A two-dimensional donor in a disc with a magnetic field, a flux line and a Robin wall: Temple and Lehmann bounds

In effective atomic units, H = ½(−i∇ + A)² − 1/r acts in the 2D continuum region r < 3, with ∂ψ/∂r = −ψ at r = 3. The vector potential A_φ = ½r + (1/3)/r describes a uniform field B = 1 and a line of 1/3 flux quanta at the centre. States go as e^(imφ). The wave function is regular at r = 0. Enclose E, the second level with m = 0. Levels are counted within that sector.

Bounds, including intermediate ones, are rounded outwards (lower ones down, upper ones up). Gaps and percentages come from the printed numbers.

If E < ρ ≤ E₃, the third level, then (H − E)(H − ρ) ≥ 0. That gives Temple's E ≥ ⟨H⟩ − variance/(ρ − ⟨H⟩) whenever ⟨H⟩ < ρ. Here ½(m/r + A_φ)² = (1/18)/r² + 1/6 + 0.125r², so the kinetic energy has angular momentum 1/3. A polynomial with two nodes whose local energy Hψ/ψ is proved to exceed 2.89 shows that E₃ does too. Rounding down, take ρ = 2.8.

Put r = 3x and write the radial function as r^(1/3) f(x). On 0 < x < 1,
  Hf = [−12x f″ − 20f′ − (72 − 36x − 243x³)f]/(216x).
The measure is x^(5/3) dx, and f needs f′(1) = −(10/3)f(1). The first three basis functions are
  f₁ = 13 − 10x,  Hf₁ = −(92/27)/x + 11/2 − (5/3)x + (117/8)x² − (45/4)x³
  f₂ = 16x − 13x²,  Hf₂ = −(40/27)/x − 40/27 + 7x − (13/6)x² + 18x³ − (117/8)x⁴
  f₃ = 19x² − 16x³,  Hf₃ = −152/27 + (31/9)x + (17/2)x² − (8/3)x³ + (171/8)x⁴ − 18x⁵
i, j | ⟨fᵢ, fⱼ⟩ | ⟨fᵢ, Hfⱼ⟩ | ⟨Hfᵢ, Hfⱼ⟩
1, 1 | 8559/616 | 3129/1870 | ≈8.79455087
1, 2 | 3429/374 | 15779119/4817120 | ≈7.09689864
2, 2 | 16173/2380 | 10040143/2408560 | ≈6.80248852
1, 3 | 1593/238 | 209753699/62622560 | ≈5.62542955
2, 3 | 41661/7820 | ≈4.09350825 | ≈6.44273293
3, 3 | 26217/5980 | 4039361/971152 | ≈7.13202875

The 2×2 secular equation ε² − 0.890633ε − 0.362504 ≈ 0 has roots −0.30355 and 1.1942 (rounded up), so E ≤ 1.1942. Lehmann's vector, which maximizes the Temple bound, is near
  f = f₁ − 2f₂ = 13 − 42x + 26x²,
  Hf = −(4/9)/x + 457/54 − (47/3)x + (455/24)x² − (189/4)x³ + (117/4)x⁴,
with ⟨H⟩ ≈ 1.191 and variance 0.3108. Subtracting 0.3108/1.609 ≈ 0.193 gives E ≥ 0.998.
The 3×3 secular equation ε³ − 3.70188ε² + 1.59589ε + 1.23011 ≈ 0 has roots −0.38702, 1.0438 and 3.0452 (rounded up), so E ≤ 1.0438. Lehmann's vector is near
  f = 5f₁ − 13f₂ + 5f₃ = 65 − 258x + 264x² − 80x³,
  Hf = (20/9)/x + 335/18 − (739/9)x + (3451/24)x² − (3643/12)x³ + 297x⁴ − 90x⁵,
with ⟨H⟩ ≈ 1.0757 and variance 0.08271. Subtracting 0.08271/1.724 ≈ 0.0480 gives E ≥ 1.0277.

More polynomials close the gap, which is given relative to Δ = E₃ − E ≈ 1.86:
functions | Ritz upper | Temple with Ritz's vector | Lehmann lower | gap/Δ | seconds
2 | 1.20 | 0.98 | 0.99 | 0.11 | 0.002
3 | 1.044 | 0.996 | 1.028 | 0.0086 | 0.003
4 | 1.0433 | 1.0112 | 1.0388 | 0.0024 | 0.005
5 | 1.04083 | 1.04058 | 1.04068 | 8.1e-5 | 0.005
7 | 1.0408090 | 1.0408014 | 1.0408054 | 1.9e-6 | 0.01
9 | 1.040808725 | 1.040808681 | 1.040808709 | 8.6e-9 | 0.02

At ρ = 2.8, raising the lower bound from 1.028 to 1.040808709 closes 80% of the 3-function gap.

Local-energy bounds on the same level with ∂ψ/∂r = −σψ at r = 3:
σ | lower | upper
0 | 0.7742 | 0.7743
0.3 | 0.8813 | 0.8814
3 | 1.2194 | 1.2195
∞ (ψ = 0) | 1.4038 | 1.4039